Anticommuting sets for a compass model on a graph of six sites and nine bonds

Each site has a spin ½ with Pauli matrices X, Y, Z, and a string is a product of these. Enclose the lowest eigenvalue E₀ of
  (a) H = −X₁X₂ − Y₂Y₃ − 3Z₂Z₄ − 3X₂X₅ − 3X₃X₄ − 3Z₃Z₅ − 3Y₄Y₅ − Z₄Z₆ − X₅X₆
  (b) H = 2X₁X₂ − 3Z₂Z₃ + 2Y₂Y₄ + 2X₂X₅ + 2X₃X₄ + 2Y₃Y₅ − 3Z₄Z₅ + Z₄Z₆ + X₅X₆

Bounds are rounded outwards (lower ones down, upper ones up). Percentages come from the rounded numbers as printed.

(a) Giving each term its own lowest eigenvalue, E₀ ≥ −19. These terms anticommute:
  X₁X₂ with Y₂Y₃, Z₂Z₄
  Y₂Y₃ with Z₂Z₄, X₂X₅, X₃X₄, Z₃Z₅
  Z₂Z₄ with X₂X₅, X₃X₄, Y₄Y₅
  X₂X₅ with Z₃Z₅, Y₄Y₅
  X₃X₄ with Z₃Z₅, Y₄Y₅, Z₄Z₆
  Z₃Z₅ with Y₄Y₅, X₅X₆
  Y₄Y₅ with Z₄Z₆, X₅X₆
  Z₄Z₆ with X₅X₆
A sum Σ aP of mutually anticommuting strings squares to Σ a², so it is at least −√(Σ a²). Splitting the terms into such groups,
  −Y₂Y₃ − 3X₃X₄ − 3Z₂Z₄ ≥ −√(1 + 9 + 9) = −√19
  −3X₂X₅ − 3Z₃Z₅ − 3Y₄Y₅ ≥ −√(9 + 9 + 9) = −3√3
  −X₅X₆ − Z₄Z₆ ≥ −√(1 + 1) = −√2
  −X₁X₂ ≥ −1
and E₀ ≥ −1 − √2 − 3√3 − √19 ≥ −11.9693.

Putting a = ⟨P⟩ gives Σ⟨P⟩² ≤ 1 on any such set. These inequalities can be added with weights, even where the sets overlap. The weighted sets
  2 × {X₁X₂, Y₂Y₃, Z₂Z₄}
  2 × {Y₂Y₃, Z₂Z₄, X₂X₅}
  6 × {X₃X₄, Z₃Z₅, Y₄Y₅}
  3 × {Z₂Z₄, X₂X₅, Y₄Y₅}
  1 × {X₂X₅, Z₃Z₅, Y₄Y₅}
  2 × {Y₄Y₅, Z₄Z₆, X₅X₆}
add up to 2⟨X₁X₂⟩² + 4⟨Y₂Y₃⟩² + 7⟨Z₂Z₄⟩² + 6⟨X₂X₅⟩² + 6⟨X₃X₄⟩² + 7⟨Z₃Z₅⟩² + 12⟨Y₄Y₅⟩² + 2⟨Z₄Z₆⟩² + 2⟨X₅X₆⟩² ≤ 16. By Cauchy–Schwarz, with each squared coupling divided by its coefficient in that sum,
  ⟨H⟩² ≤ 16·(1/2 + 1/4 + 9/7 + 9/6 + 9/6 + 9/7 + 9/12 + 1/2 + 1/2) = 904/7,
so E₀ ≥ −11.3642.

For an upper bound, start from the uniform mixture with X₁X₂ = X₃X₄ = X₂X₅ = X₅X₆ = 1. With c = cos θ and s = sin θ, U = exp(iθG/2) has U†PU = cP + i·sPG if P anticommutes with G. Apply U in turn for
  G = X₃Z₄Y₅, c₁ = 12/13, s₁ = −5/13
  G = Z₃Y₅X₆, c₂ = 12/13, s₂ = 5/13
  G = X₁Y₂Z₄, c₃ = 12/13, s₃ = 5/13
  G = X₁Z₂Y₃, c₄ = 40/41, s₄ = −9/41
Only products of the fixed strings have nonzero means in the starting state, so ⟨X₁X₂⟩ = c₃c₄ = 480/533, ⟨Y₂Y₃⟩ = −c₃s₄ = 108/533, ⟨Z₂Z₄⟩ = s₃ = 5/13, ⟨X₂X₅⟩ = ⟨X₃X₄⟩ = c₁c₂c₃c₄ = 69120/90077, ⟨Z₃Z₅⟩ = c₁s₂c₄ + s₁s₃s₄ = 2625/6929, ⟨Y₄Y₅⟩ = −s₁c₃ = 60/169, ⟨Z₄Z₆⟩ = 0, ⟨X₅X₆⟩ = c₁c₂ = 144/169. This gives ⟨H⟩ = −480/533 − 108/533 − 3·(5/13) − 3·(69120/90077) − 3·(69120/90077) − 3·(2625/6929) − 3·(60/169) − 144/169 ≤ −9.9147.

Hence −11.3642 ≤ E₀ ≤ −9.9147, a gap of 15% of the trial energy's depth below the spectrum's mean (at 0). Numerically (uncertified) E₀ ≈ −10.4009, so the lower bound has 66% of the slack.

(b) Term by term, E₀ ≥ −18. These terms anticommute:
  X₁X₂ with Z₂Z₃, Y₂Y₄
  Z₂Z₃ with Y₂Y₄, X₂X₅, X₃X₄, Y₃Y₅
  Y₂Y₄ with X₂X₅, X₃X₄, Z₄Z₅, Z₄Z₆
  X₂X₅ with Y₃Y₅, Z₄Z₅
  X₃X₄ with Y₃Y₅, Z₄Z₅, Z₄Z₆
  Y₃Y₅ with Z₄Z₅, X₅X₆
  Z₄Z₅ with X₅X₆
  Z₄Z₆ with X₅X₆
Grouping the terms,
  2X₁X₂ − 3Z₂Z₃ + 2Y₂Y₄ ≥ −√(4 + 9 + 4) = −√17
  2X₃X₄ + Z₄Z₆ ≥ −√(4 + 1) = −√5
  2X₂X₅ − 3Z₄Z₅ + 2Y₃Y₅ ≥ −√(4 + 9 + 4) = −√17
  X₅X₆ ≥ −1
and E₀ ≥ −1 − √5 − 2√17 ≥ −11.4823.

The weighted sets
  4 × {X₁X₂, Z₂Z₃, Y₂Y₄}
  1 × {Z₂Z₃, Y₂Y₄, X₃X₄}
  1 × {Z₂Z₃, X₃X₄, Y₃Y₅}
  4 × {X₂X₅, Y₃Y₅, Z₄Z₅}
  2 × {Y₃Y₅, Z₄Z₅, X₅X₆}
  2 × {Y₂Y₄, X₃X₄, Z₄Z₆}
add up to 4⟨X₁X₂⟩² + 6⟨Z₂Z₃⟩² + 7⟨Y₂Y₄⟩² + 4⟨X₂X₅⟩² + 4⟨X₃X₄⟩² + 7⟨Y₃Y₅⟩² + 6⟨Z₄Z₅⟩² + 2⟨Z₄Z₆⟩² + 2⟨X₅X₆⟩² ≤ 14. By Cauchy–Schwarz,
  ⟨H⟩² ≤ 14·(4/4 + 9/6 + 4/7 + 4/4 + 4/4 + 4/7 + 9/6 + 1/2 + 1/2) = 114,
so E₀ ≥ −√114 ≥ −10.6771.

For an upper bound, take these blocks side by side (unnormalized, with Z = 1 on ↑):
  2|↑↑↑⟩ + |↑↑↓⟩ + |↑↓↑⟩ + 2|↑↓↓⟩ − 2|↓↑↑⟩ − |↓↑↓⟩ − |↓↓↑⟩ − 2|↓↓↓⟩ on sites 1, 2 and 3, with ⟨X₂⟩ = ⟨X₃⟩ = 4/5, ⟨Y₂⟩ = ⟨Y₃⟩ = 0, ⟨X₁X₂⟩ = −4/5, ⟨Z₂Z₃⟩ = 3/5
  |↑↑↑⟩ + 3|↑↑↓⟩ − |↑↓↑⟩ − |↑↓↓⟩ − |↓↑↑⟩ − |↓↑↓⟩ + 3|↓↓↑⟩ + |↓↓↓⟩ on sites 4, 5 and 6, with ⟨X₄⟩ = ⟨X₅⟩ = ⟨Z₄Z₆⟩ = ⟨X₅X₆⟩ = −2/3, ⟨Y₄⟩ = ⟨Y₅⟩ = 0, ⟨Z₄Z₅⟩ = 2/3
A term's mean is the product of its parts' means in the blocks. This gives ⟨H⟩ = 2·(−4/5) − 3·(3/5) + 2·(4/5)·(−2/3) + 2·(4/5)·(−2/3) − 3·(2/3) − 2/3 − 2/3 = −133/15 ≤ −8.8666.

Hence −10.6771 ≤ E₀ ≤ −8.8666, a gap of 20% of the trial energy's depth below the spectrum's mean (at 0). Numerically E₀ ≈ −9.7863, so the upper bound has 51% of the slack.